The ground-state spin of Fe₇ as a 7-site fragment of the face-centred cubic lattice

All 7 sites are Fe³⁺ (s = 5/2). H = Σ J Sᵢ·Sⱼ over 10 bonds (model values, cm⁻¹):
J = 10 on 1–2, 1–3, 1–5, 1–6, 2–4, 2–5, 3–4, 3–6, 5–7, 6–7
Without diagonalizing, which total spin from 1/2 to 35/2 has the least energy E(S)? M is the total Sᶻ.

Bounds are rounded outwards (lower ones down, upper ones up). Differences and the percentage come from the printed bounds.

Lieb–Mattis fails on the loop 1–2–5–1, with its 3 antiferromagnetic bonds. A best collinear state turns 2, 3, 5, 6 down and frustrates 2–5, 3–6, for an energy −625 + 2×125 = −375 and |M| = 5/2.

S(A) sums the spins on the sites A, and a ⊗ b → c gives the sizes of two spins and of their sum. In a coupled state Sᵢ acts as gᵢS(A) (projection theorem), with g = 1 at first. Joining A to B adds the energy K times the product S(A)·S(B), where K = Σ J gᵢgⱼ over the bonds between them:
  Align S(2,3) to 5: g = 1/2.
  Align S(5,6) to 5: g = 1/2.
  S(5,6) with S₇, 5 ⊗ 5/2 → 5/2: product (8.75 − 30 − 8.75)/2 = −15, K = 2×10×(1/2) = 10, energy −150; g scales by (30 − 15)/8.75 = 12/7 and −5/7.
  S(2,3) with S₄, 5 ⊗ 5/2 → 5/2: product (8.75 − 30 − 8.75)/2 = −15, K = 2×10×(1/2) = 10, energy −150; g scales by (30 − 15)/8.75 = 12/7 and −5/7.
  S(2,3,4) with S(5,6,7), 5/2 ⊗ 5/2 → 3: product (12 − 8.75 − 8.75)/2 = −2.75, K = 2×10×(6/7)×(6/7) = 720/49, energy −1980/49; g scales by 1/2 and 1/2.
  S₁ with S(2…7), 5/2 ⊗ 3 → 1/2: product (0.75 − 8.75 − 12)/2 = −10, K = 4×10×(3/7) = 120/7, energy −1200/7.
So min E ≤ −2×150 − 1980/49 − 1200/7 = −25080/49, with S = 1/2. A matrix-product state certifies E(1/2) ≤ −517.05. Any sector with a lower bound above that is out.

Split H − 40M into solvable pieces, whose minima add up to a lower bound. M′ is a piece's own M:
  10 S₂·S₄ − 20M′ is least at 5/2 ⊗ 5/2 → 1: 10×(−7.75) − 20×1 = −97.5; likewise S₃·S₄, S₅·S₇ and S₆·S₇
  5 S(1,2,5)² − 20M′ is least at spin 3/2: 5×3.75 − 20×(3/2) = −11.25; likewise S(1,3,6)²
The pieces' fields total 2×20 = 40 on every site. Subtract the squares' s(s+1) terms, 262.5. The sum is −4×97.5 − 2×11.25 − 262.5 = −675, so at M = S, E(S) ≥ −675 + 40S. That reaches −517.05 at S ≈ 3.95, and excludes S ≥ 9/2.

A moment bound minimizes ⟨H⟩ requiring only ⟨O†O⟩ ≥ 0 for spin polynomials O of a given degree (at degree 3, scalars and vectors on connected sites), and that S² acts as S(S+1) in the moments used. Optimality adds two facts about a sector's lowest state: ⟨[H, Sᵢ·Sⱼ×Sₖ]⟩ = 0, and ⟨[O, [H, O]]⟩ ≥ 0 for O = Σ c Sᵢ·Sⱼ. Certified bounds on E(S) (costs are for S = 1/2), with a dash where one wasn't run:
S | multiplets | degree 1 (8 moments, <0.1 s) ≥ | degree 2 (79, <0.1 s) ≥ | + optimality (79, <0.1 s) ≥ | + degree 3 (337, 0.2 s) ≥ | trial ≤
1/2 | 1050 | −610.01 | −520.65 | −520.09 | −517.47 | −517.05
3/2 | 1974 | −600.01 | −511.06 | −510.50 | −507.92 | −506.00
5/2 | 2666 | −583.34 | −494.23 | – | – | –
7/2 | 3060 | −560.01 | −470.54 | – | – | –
The spins not listed are already excluded.

Degree 1 removes none; degree 2 removes S = 3/2, 5/2 and 7/2. E(1/2) is enclosed to 0.42 cm⁻¹ (0.081% of 517.05). So the ground state has S = 1/2, and not the collinear 5/2. The lowest level of another spin lies between −507.92 + 517.05 = 9.13 and −506 + 517.47 = 11.47 cm⁻¹ higher.

Uncertified, symmetrized ⟨Sᵢ·Sⱼ⟩ at S = 1/2 in the last relaxation (trial state in brackets), for one bond of each symmetry class: −4.01 (−4.07) on 1–2, −7.39 (−7.40) on 2–4, −3.09 (−2.90) on 2–5.